Ground-state phase diagram of the Ising model on the 1/5-depleted square lattice

The infinite 1/5-depleted square lattice consists of the integer points (x, y) with x + 2y not divisible by 5, with metric R² = x² + y². Each site has a spin σ = ±1, and H = Σ J σᵢσⱼ − Σ h σᵢ, counting each pair once, with couplings labelled by symmetry class.

class | R² | example | pairs per site
1 | 1 | (1,0) to (2,0) | 1
1′ | 1 | (0,1) to (1,1) | 1/2
3′ | 4 | (−1,0) to (1,0), no site at its midpoint | 1/2

Bound the ground-state energy per site, E₀, for all real J₁, J₁′, J₃′ and h.

With spatial averages M = ⟨σ⟩ and C = ⟨σᵢσⱼ⟩, the energy per site is E = −hM + J₁C₁ + (1/2)J₁′C₁′ + (1/2)J₃′C₃′. An inequality that holds in every state of a small cluster can be averaged over all the cluster's symmetry images. That makes it a linear constraint on these moments in any configuration, periodic or not. Below, a, b, c, … are the values on a cluster's sites, in order, and brackets give the classes of their pairs. A star marks the image under reversal of all spins.

On the pair a (−1,0), b (1,0) [in class 3′], L₁ = ⟨(1−a)(1−b)⟩ = 1 − 2M + C₃′ ≥ 0.
On (0,1), (1,1) [in class 1′], L₂ = ⟨(1−a)(1−b)⟩ = 1 − 2M + C₁′ ≥ 0.
On (1,0), (2,0) [in class 1], L₃ = ⟨(1−a)(1−b)⟩ = 1 − 2M + C₁ ≥ 0.
On the right triangle a (1,0), b (0,1), c (1,1) [ac in class 1; bc in 1′; ab in a further class 2, with R² = 2], ⟨(b+c−a)²⟩ = 3 − 2C₁ + 2C₁′ − 2C₂ ≥ 1, as the sum is odd, so 1 − C₁ + C₁′ − C₂ ≥ 0. On the square a (0,−1), b (−1,0), c (1,0), d (0,1) [ab, ac, bd, cd in 2; ad, bc in 3′], ⟨(a+b+c+d−1)²⟩ = 5 − 8M + 4C₃′ + 8C₂ ≥ 1, so 1 − 2M + C₃′ + 2C₂ ≥ 0. Adding these two with weights 2 and 1 cancels C₂ and leaves L₄ = 3 − 2M − 2C₁ + 2C₁′ + C₃′ ≥ 0.
On (1,0), (0,1), (1,1) [ac in 1; bc in 1′; ab in 2], (a−b+c)² ≥ 1 gives 1 + C₁ − C₁′ − C₂ ≥ 0. On the square a (0,−1), b (−1,0), c (1,0), d (0,1) [ab, ac, bd, cd in 2; ad, bc in 3′], ⟨(a+b+c+d−1)²⟩ = 5 − 8M + 4C₃′ + 8C₂ ≥ 1, so 1 − 2M + C₃′ + 2C₂ ≥ 0. Adding these two with weights 2 and 1 cancels C₂ and leaves L₅ = 3 − 2M + 2C₁ − 2C₁′ + C₃′ ≥ 0.
On a (1,0), b (1,1), c (0,1), d (−1,1), e (−1,0) [ab, cd in 1; bc, de in 1′; ea in 3′], one of a = b, b = c, c = d, d = e, e ≠ a must fail. Their failure rates obey 2(1 − C₁)/2 + 2(1 − C₁′)/2 + (1 + C₃′)/2 ≥ 1, or L₆ = 3 − 2C₁ − 2C₁′ + C₃′ ≥ 0.
On a (0,1), b (−1,1), c (−1,0), d (1,0), e (1,1) [ab, de in 1; bc, ea in 1′; cd in 3′], one of a ≠ b, b ≠ c, c ≠ d, d ≠ e, e ≠ a must fail. Their failure rates obey 2(1 + C₁)/2 + 2(1 + C₁′)/2 + (1 + C₃′)/2 ≥ 1, or L₇ = 3 + 2C₁ + 2C₁′ + C₃′ ≥ 0.

These and their starred images, with the obvious 1 − C₁ ≥ 0, 1 − C₁′ ≥ 0 and 1 − C₃′ ≥ 0, enclose a polytope with 15 vertices, listed here up to reversal. As E is linear, its least value at a vertex bounds E₀ from below.

vertex | k with Lₖ = 0 | M | C₁ | C₁′ | C₃′ | E
I | 1, 2, 3, 6 | 1 | 1 | 1 | 1 | (2J₁ + J₁′ + J₃′ − 2h)/2
II | 1, 1*, 2, 2*, 4, 4*, 7 | 0 | 0 | −1 | −1 | (−J₁′ − J₃′)/2
III | 3, 3*, 5, 5* | 0 | −1 | 1 | 1 | (J₁′ + J₃′ − 2J₁)/2
IV | 1, 3, 5 | 1/2 | 0 | 1 | 0 | (J₁′ − h)/2
V | 1, 1*, 4, 4*, 6 | 0 | 1 | 0 | −1 | (2J₁ − J₃′)/2
VI | 2, 2*, 4, 4* | 0 | 1 | −1 | 1 | (2J₁ − J₁′ + J₃′)/2
VII | 1, 1*, 5, 5*, 6 | 0 | 0 | 1 | −1 | (J₁′ − J₃′)/2
VIII | 1, 1*, 3, 3*, 5, 5*, 7 | 0 | −1 | 0 | −1 | (−2J₁ − J₃′)/2
IX | 2, 2*, 3, 3*, 7 | 0 | −1 | −1 | 1 | (J₃′ − 2J₁ − J₁′)/2
X | 1, 2, 4 | 1/2 | 1 | 0 | 0 | (2J₁ − h)/2
XI | 1, 2, 3, 7 | 1/5 | −3/5 | −3/5 | −3/5 | (−6J₁ − 3J₁′ − 3J₃′ − 2h)/10

Periodic structures realize these:
I: σ = +1 everywhere.
II: σ = −1 only where 2x − y ≡ 3, 4 mod 5 (4-site cell).
III: σ = −1 only where 2x − y ≡ 1, 4 mod 5 (4-site cell).
IV: σ = −1 only where 3x + y ≡ 2, 3 mod 10 (8-site cell).
V: σ = −1 only where 2x − y ≡ 1, 2, 3, 4 mod 10 (8-site cell).
VI: σ = −1 only where 3x + y ≡ 1, 2, 8, 9 mod 10 (8-site cell).
VII: σ = −1 only where 3x + y ≡ 1, 2, 3, 4 mod 10 (8-site cell).
VIII: σ = −1 only where 2x − y ≡ 1, 4, 7, 8 mod 10 (8-site cell).
IX: σ = −1 only where x + y ≡ 0 mod 2 (8-site cell).
X: σ = −1 only at (3,0), (−1,1), (0,1), (0,2), with periods (4,−2), (2,4) (16-site cell).
XI: σ = −1 only where 4x + 3y ≡ 1, 2, 3, 12, 13, 14, 19, 21 mod 25 (20-site cell).

As all 15 are realized, the bound is always exact. A realized vertex is a ground state wherever no adjacent vertex (in brackets) is lower, for example:
IX: 2J₁ + J₁′ ≥ h (I), 2J₁ + J₁′ + h ≥ 0 (I*), J₁ ≥ J₃′ (II), J₁′ ≥ 0 (III), J₁ ≥ 0 (VI), J₁′ ≥ 2J₃′ (VIII), 2J₁ + J₁′ ≥ 4J₃′ + h (XI), 2J₁ + J₁′ + h ≥ 4J₃′ (XI*).
X: J₁′ + J₃′ ≥ h (I), h ≥ 2J₁ + J₁′ + J₃′ (II), h ≥ J₃′ (V), J₃′ + h ≥ J₁′ (VI).
XI: 2J₁ + J₁′ + J₃′ ≥ h (I), 3J₁ + h ≥ J₁′ + J₃′ (II), 3J₁′ + 2h ≥ 4J₁ + 2J₃′ (VIII), 4J₃′ + h ≥ 2J₁ + J₁′ (IX).

The last table starts from the box in which each moment has its own range, and admits the Lₖ by cluster size. It counts the region's vertices and those that a structure realizes. The searches whose results were kept took 0.05 s, with candidate clusters and inequalities already listed.

inequalities | vertices | realized | relative volume
none | 16 | 2 | 4.40
up to 2 sites | 9 | 5 | 1.10
up to 4 sites | 15 | 13 | 1.06
up to 5 sites | 15 | 15 | 1.00